He⁺ in a hard sphere with a field gradient

In atomic units and without spin, H = ½p² − 2/r − 0.6(2z² − x² − y²) in the continuum ball r < 2, with ψ = 0 at its wall. Enclose E, the lowest level with L_z = 2 and odd parity in z. Levels are counted within that sector.

Bounds are rounded outwards (lower ones and floors down, upper ones up). Gaps come from the printed numbers.

Split off U = −0.6(2z² − x² − y²), which is at least −4.8 in the ball. The rest separates, and local energies bound its first levels:
level | orbital | at least | with U = −4.8
1 | 4f | 4.572 | −0.228
2 | 6h | 9.547 | 4.747
3 | 5f | 11.689 | 6.889
4 | 8k | 15.665 | 10.865

Try f = r³(2 − r)Y(3, 2), where Y(ℓ, m) are normalized spherical harmonics with Condon–Shortley signs.
  (2z² − x² − y²)Y(3, 2) = r²[(2√11/11)Y(5, 2)], and ⟨r²⟩ = 30/13.
With ⟨½p²⟩ = 55/8 and ⟨1/r⟩ = 11/16, E ≤ 6.875 − 1.375 ≤ 5.500, and the variance is 25.51. Temple's bound E ≥ ⟨H⟩ − variance/(ρ − ⟨H⟩) needs a floor ρ under level 2 but above ⟨H⟩, and 4.747 is too low.

To raise it, replace U by sU − 4.8(1 − s), so that every level rises with s. A floor ρ for one level then stays valid at larger s. There, each negative root of (H − ρ)v = μ(H − ρ)²v in a basis gives a floor ρ + 1/μ for one of the levels below (Lehmann). With 56 polynomials, and each s chosen beforehand from their Ritz values:
s | floor used | new floors, from level 1 | seconds, given the matrices
0.8 | 10.865 for level 4 | 3.540, 8.202, 10.739 | 0.003
1 | 10.739 for level 3 | 4.457, 9.050 | 0.002
With ρ = 9.050 as the floor for level 2, the single function f gives E ≥ 5.5000 − 25.51/3.55 ≥ −1.7.

Lehmann's lower bound is Temple's for the best mixture. Here it and Ritz's upper bound use polynomials in r, x, y and z that vanish at the wall, and Δ ≈ 4.59 is the distance to level 2.
degree | functions | Lehmann from 4.747 | Lehmann from 9.050 | Ritz | gap/Δ | seconds, given the matrices
4 | 1 | no bound | −1.7 | 5.6 | 1.6 | 0.003
5 | 2 | −0.4 | 4.41 | 4.58 | 0.037 | 0.003
6 | 4 | 2.1 | 4.448 | 4.503 | 0.012 | 0.003
7 | 6 | 4.28 | 4.4568 | 4.4605 | 8.1e-4 | 0.003
8 | 9 | 4.396 | 4.45764 | 4.45854 | 2.0e-4 | 0.004
10 | 16 | 4.45707 | 4.4577316 | 4.4577413 | 2.1e-6 | 0.004
12 | 25 | 4.4577332 | 4.45773581 | 4.45773598 | 3.7e-8 | 0.004

The best function has ⟨2z² − x² − y²⟩ ≈ 0.398 (f has 0), and its largest weights are 0.9754 on Y(3, 2), 0.0243 on Y(5, 2), 2.0e-4 on Y(7, 2) and 7.2e-7 on Y(9, 2) (uncertified).

Scaling the applied field:
factor | steps in s | level 2's floor before | after | lower | upper
0.1 | 0 | 9.067 | 9.067 | 4.57119 | 4.57120
0.3 | 1 | 8.107 | 9.416 | 4.56254 | 4.56255
0.7 | 1 | 6.187 | 9.216 | 4.51758 | 4.51759
1 | 2 | 4.747 | 9.050 | 4.45773 | 4.45774
1.3 | 2 | 3.307 | 8.873 | 4.37359 | 4.37360